Bazley's projection for a perturbed oscillator in two dimensions

(a) A particle in two dimensions has H = −∇² + V with V = V₀ + P, V₀ = r²/4 and P = 4/r⁴ (ħ²/2m = 1). E₀ is its lowest energy with angular momentum ℓ = 1. Bound E₀ from below using only matrix elements of 1/P.
(b) As in (a), with V₀ = 4r².

Bounds are rounded outwards (lower ones down, upper ones up). Gaps and percentages come from the rounded numbers as printed.

(a) Writing ψ = re^(iθ)f(r) makes f a radial function in 4 dimensions, with ∇²f = f″ + 3f′/r and weight r³.

With V₀ alone the levels are eₙ = (1/2)(4n + 4), so E₀ ≥ 2. As P > 0, Cauchy–Schwarz gives P ≥ Σ|φᵢ⟩(M⁻¹)ᵢⱼ⟨φⱼ| over the first few eigenfunctions, with Mᵢⱼ = (φᵢ, φⱼ/P). This leaves all other levels unmoved. Here 1/P = r⁴/4. In units of ‖φ₀‖², integrals are averages over e^(−r²/2), with ⟨rⁿ⁺²⟩/⟨rⁿ⟩ = n + 4.

Start with φ₀ = e^(−r²/4):
  M₀₀ = ⟨r⁴/4⟩ = 6
The lowest level moves to 2 + 1/6 = 13/6, which is under e₁ = 4 and so bounds E₀.

Add φ₁ = (1 − r²/4)e^(−r²/4), of energy 4 and squared norm 1/2:
  M₀₁ = ⟨r⁴/4 − r⁶/16⟩ = 6 − 12 = −6
  M₁₁ = ⟨r⁴/4 − r⁶/8 + r⁸/64⟩ = 6 − 24 + 30 = 12
On this span the operator is diag(e) + M⁻¹diag(‖φ‖²) = [[7/3, 1/12], [1/6, 49/12]]. Its characteristic equation 72E² − 462E + 685 = 0 has no root below 2.32, which is under e₂ = 6 and so bounds E₀.

Add φ₂ = (1 − r²/2 + r⁴/24)e^(−r²/4), of energy 6 and squared norm 1/3:
  M₀₂ = ⟨r⁴/4 − r⁶/8 + r⁸/96⟩ = 6 − 24 + 20 = 2
  M₁₂ = ⟨r⁴/4 − 3r⁶/16 + r⁸/24 − r¹⁰/384⟩ = 6 − 36 + 80 − 60 = −10
  M₂₂ = ⟨r⁴/4 − r⁶/4 + r⁸/12 − r¹⁰/96 + r¹²/2304⟩ = 6 − 48 + 160 − 240 + 140 = 18
On this span the operator is diag(e) + M⁻¹diag(‖φ‖²) = [[149/60, 11/60, 1/20], [11/30, 253/60, 1/15], [3/20, 1/10, 121/20]]. Its characteristic equation 1440E³ − 18360E² + 73332E − 90577 = 0 has no root below 2.44, which is under e₃ = 8 and so bounds E₀.

Upper bound. Take f = r²φ with φ = e^(−r²/3). Averaging over the normalized φ², ⟨rⁿ⁺²⟩/⟨rⁿ⟩ = 3(n + 4)/4, so ⟨r²⟩ = 3, ⟨r⁴⟩ = 27/2 and ⟨r⁶⟩ = 81. Then
  norm = ⟨r⁴⟩ = 27/2
  kinetic = ⟨4r⁶/9 − 8r⁴/3 + 4r²⟩ = 36 − 36 + 12 = 12
  potential = ⟨r⁶/4 + 4⟩ = 81/4 + 4 = 97/4
and E₀ ≤ (12 + 97/4)/(27/2) = 145/54 < 2.686.

So 2.440 ≤ E₀ ≤ 2.686, a gap of 37% of the shift that P causes (0.661). Numerically (uncertified) E₀ ≈ 2.6610. On the same scale the lower bounds 2.000, 2.166, 2.320 and 2.440 miss it by 100%, 75%, 52% and 33%, and the upper by 3.8%.

(b) With V₀ alone the levels are eₙ = 2(4n + 4), so E₀ ≥ 8. Here 1/P = r⁴/4. In units of ‖φ₀‖², integrals are averages over e^(−2r²), with ⟨rⁿ⁺²⟩/⟨rⁿ⟩ = (n + 4)/4.

Start with φ₀ = e^(−r²):
  M₀₀ = ⟨r⁴/4⟩ = 3/8
The lowest level moves to 8 + 8/3 = 32/3, which is under e₁ = 16 and so bounds E₀.

Add φ₁ = (1 − r²)e^(−r²), of energy 16 and squared norm 1/2:
  M₀₁ = ⟨r⁴/4 − r⁶/4⟩ = 3/8 − 3/4 = −3/8
  M₁₁ = ⟨r⁴/4 − r⁶/2 + r⁸/4⟩ = 3/8 − 3/2 + 15/8 = 3/4
On this span the operator is diag(e) + M⁻¹diag(‖φ‖²) = [[40/3, 4/3], [8/3, 52/3]]. Its characteristic equation 9E² − 276E + 2048 = 0 has no root below 12.58, which is under e₂ = 24 and so bounds E₀.

Add φ₂ = (1 − 2r² + 2r⁴/3)e^(−r²), of energy 24 and squared norm 1/3:
  M₀₂ = ⟨r⁴/4 − r⁶/2 + r⁸/6⟩ = 3/8 − 3/2 + 5/4 = 1/8
  M₁₂ = ⟨r⁴/4 − 3r⁶/4 + 2r⁸/3 − r¹⁰/6⟩ = 3/8 − 9/4 + 5 − 15/4 = −5/8
  M₂₂ = ⟨r⁴/4 − r⁶ + 4r⁸/3 − 2r¹⁰/3 + r¹²/9⟩ = 3/8 − 3 + 10 − 15 + 35/4 = 9/8
On this span the operator is diag(e) + M⁻¹diag(‖φ‖²) = [[236/15, 44/15, 4/5], [88/15, 292/15, 16/15], [12/5, 8/5, 124/5]]. Its characteristic equation 45E³ − 2700E² + 52128E − 320384 = 0 has no root below 13.03, which is under e₃ = 32 and so bounds E₀.

Upper bound. Take f = (r² + 3r⁴)φ with φ = e^(−3r²/2). Averaging over the normalized φ², ⟨rⁿ⁺²⟩/⟨rⁿ⟩ = (n + 4)/6, so ⟨r²⟩ = 2/3, ⟨r⁴⟩ = 2/3, ⟨r⁶⟩ = 8/9, ⟨r⁸⟩ = 40/27 and ⟨r¹⁰⟩ = 80/27. Then
  norm = ⟨9r⁸ + 6r⁶ + r⁴⟩ = 40/3 + 16/3 + 2/3 = 58/3
  kinetic = ⟨81r¹⁰ − 162r⁸ + 45r⁶ + 36r⁴ + 4r²⟩ = 240 − 240 + 40 + 24 + 8/3 = 200/3
  potential = ⟨36r¹⁰ + 24r⁸ + 4r⁶ + 36r⁴ + 24r² + 4⟩ = 320/3 + 320/9 + 32/9 + 24 + 16 + 4 = 1708/9
and E₀ ≤ (200/3 + 1708/9)/(58/3) = 1154/87 < 13.265.

So 13.030 ≤ E₀ ≤ 13.265, a gap of 4.6% of the shift that P causes (5.14). Numerically (uncertified) E₀ ≈ 13.1424. On the same scale the lower bounds 8.000, 10.666, 12.580 and 13.030 miss it by 100%, 48%, 11% and 2.2%, and the upper by 2.4%.